A donor in a parabolic dot and a magnetic field

The confinement has ω_x = 2, ω_y = 2 and ω_z = 2, and B = 1 lies along z. In effective atomic units and without spin, H = ½(p + A)² + 2x² + 2y² + 2z² − 1/r, with A = (−½y, ½x, 0). Enclose E, the lowest level with L_z = m = −3 and even parity under z → −z, in the 3D continuum.

Bounds, including intermediate ones, are rounded outwards (lower ones down, upper ones up). Gaps and percentages come from the printed numbers.

In this sector H = H₀ − 1/r with H₀ = ½p² + 2.125ρ² + 2z² − 1.5, where ρ² = x² + y². Its transverse frequency is 2.0616. Its spectrum in the sector starts at E₀ = 4·2.0616 + 0.5·2 − 1.5 ≈ 7.746.

Dropping the harmonic terms leaves the Coulomb level n = 4, so E ≥ −1/32 − 1.5. By the diamagnetic inequality, 0.165(p + A)² − 1/r ≥ −0.5/0.33. The rest of H is at least 6.4975, so E ≥ 4.9823. The tangent 2.125ρ² ≥ 6.1146 − 4.39875/ρ² turns |m| = 3 into 0.45 and n into 1.45, so dropping the well in z, E ≥ 4.3767. Giving 0.04p² to the attraction puts its level n = 4 at −0.03125/0.08. Then H₀ − 0.04p² starts at 9.2462·√0.92 − 1.5 ≥ 7.3686. Together, E ≥ 6.9779. From above, the trial function r³ e^(−λr) with nℓ = 4f has ⟨H⟩ = 0.5λ² − 0.25λ − 1.5 + 47.5/λ², and λ = 3.2 gives E ≤ 7.4587.

To prove E ≥ ε, show that H − ε has no negative eigenvalue. For a share t of the kinetic energy, write H − ε = [t(p² + λ²)/2 − 1/r] + W. The bracket is diagonal in the Sturmians, which are Coulomb functions with the common exponent λ and ⟨1/r⟩ = 1. Its entries are tλn − 1, with n = radial nodes + ℓ + 1, so only the first few are negative. If W ≥ 0, then W ≥ WP(PWP)⁻¹PW for any projector P (Aronszajn), and with P on a few Sturmians that leaves a finite matrix. For one function φ, with w = ⟨s, Wφ⟩ on each Sturmian s, the determinant changes sign, so that one negative eigenvalue is lifted, if ⟨φ, Wφ⟩ + Σw²/(tλn − 1) < 0. Sturmians left out of a table have w = 0.

Take t = 0.06927, λ = 3.5 and ε = 6.9959. Then H₀ − 0.034635p² starts at 9.2462·√0.93073 − 1.5 ≥ 7.4202. That is at least ε + tλ²/2 = 7.42017875, so W ≥ 0. For the single Sturmian φ with nℓ = 4f,
  Wφ = [13.03022/r − 14.6209 + 2.125ρ² + 2z²]φ.
The table has each operator's element between s and φ at λ = 1. By scaling, w is their sum with the weights −14.6209/3.5 = −4.1774, 2.125/3.5³ ≈ 0.0495627 and 2/3.5³ ≈ 0.0466472, plus 13.03022 for s = φ.
s (nℓ) | overlap | ρ² | z² | w | tλn − 1 | w²/(tλn − 1)
4f | 4 | 80 | 10 | 0.75211 | −0.03022 | −18.718
5f | −√2 | −60√2 | −15√2/2 | 1.2074 | 0.212225 | 6.8692
6f | 0 | 40 | 5 | 2.2157 | 0.45467 | 10.798
6h | 0 | −8√5 | 8√5 | −0.052154 | 0.45467 | 0.00598
7f | 0 | −4√30/3 | −√30/6 | −0.40454 | 0.697115 | 0.23476
7h | 0 | 4√15/3 | −4√15/3 | 0.015056 | 0.697115 | 3.25e-4
The last column and ⟨φ, Wφ⟩ = 0.75211 add up to −0.058 < 0. That lifts the bracket's only negative entry, so E ≥ 6.9959.

Now P takes all Sturmians with n ≤ N. The upper bound is Rayleigh–Ritz's in the same shells, with its own λ, and both are checked in interval arithmetic.
N | functions | λ | t | lower | upper | gap/binding | seconds, given λ
4 | 1 | 3.5 | 0.06927 | 6.995 | 7.53 | 0.72 | 0.01
5 | 2 | 4.5 | 0.05064 | 6.996 | 7.14 | 0.19 | 0.01
6 | 4 | 4 | 0.05895 | 6.9979 | 7.037 | 0.052 | 0.01
8 | 9 | 4 | 0.05893 | 6.99819 | 7.0009 | 0.0036 | 0.02
10 | 16 | 4 | 0.05893 | 6.998195 | 6.99844 | 3.3e-4 | 0.02
13 | 30 | 5 | 0.04355 | 6.9982549 | 6.9982641 | 1.2e-5 | 0.02
17 | 56 | 6 | 0.033 | 6.99825733 | 6.99825785 | 7.0e-7 | 0.02
With E₀ ≈ 7.746211251, the binding energy obeys 0.74795340 ≤ E₀ − E ≤ 0.74795393, and relative gaps use its lower end. The earlier lower bounds fall short of the best upper one by 1140% (free atom), 270% (diamagnetic inequality), 350% (tangent), 2.7% (shared kinetic energy) and 0.32% (one-function projection). For a host like ZnO (mass 0.27, permittivity 8) the energy unit is 115 meV, so this level lies about 86.0 meV below E₀ at 268 T.

Keeping only the lowest angular momenta, at N = 13 and the same λ, with t searched afresh:
max ℓ | its weight in ψ at N = 17 (uncertified) | lower | upper
3 | 0.999911 | 6.998222 | 6.99864
5 | 8.8e-5 | 6.9982549 | 6.9982641
7 | 8.6e-9 | 6.9982549 | 6.9982641
9 | <1e-12 | 6.9982549 | 6.9982641

The best Ritz function's moments (uncertified), with the first trial's in brackets, are ⟨1/r⟩ ≈ 0.757 (0.800), ⟨ρ²⟩ ≈ 1.86 (1.95) and ⟨z²⟩ ≈ 0.240 (0.244).

Other levels, bounded the same way:
sector | level | lower | upper | level − E ≥ | ≤
m = 0, even in z | 1 | 1.26931 | 1.26933 | −5.72895 | −5.72892
m = 0, odd in z | 1 | 3.95348 | 3.95349 | −3.04478 | −3.04476
m = −1, even in z | 1 | 3.50851 | 3.50855 | −3.48975 | −3.48970

The sector's lowest level of H + gρ² is concave in g, and its slope is the mean ⟨ρ²⟩. So the chords between lower bounds at ±g and E ≤ 6.99825785 enclose that mean.
g | lower at g | lower at −g | mean ≥ | ≤
0.6 | 8.04842154 | 5.79046686 | 1.75 | 2.02
0.06 | 7.10928823 | 6.88568879 | 1.850 | 1.877
0.006 | 7.00942855 | 6.98707071 | 1.8617 | 1.8646
The magnetic moment is −dE/dB = 1.5 − 0.25⟨ρ²⟩, so it lies between 1.03385 and 1.03458.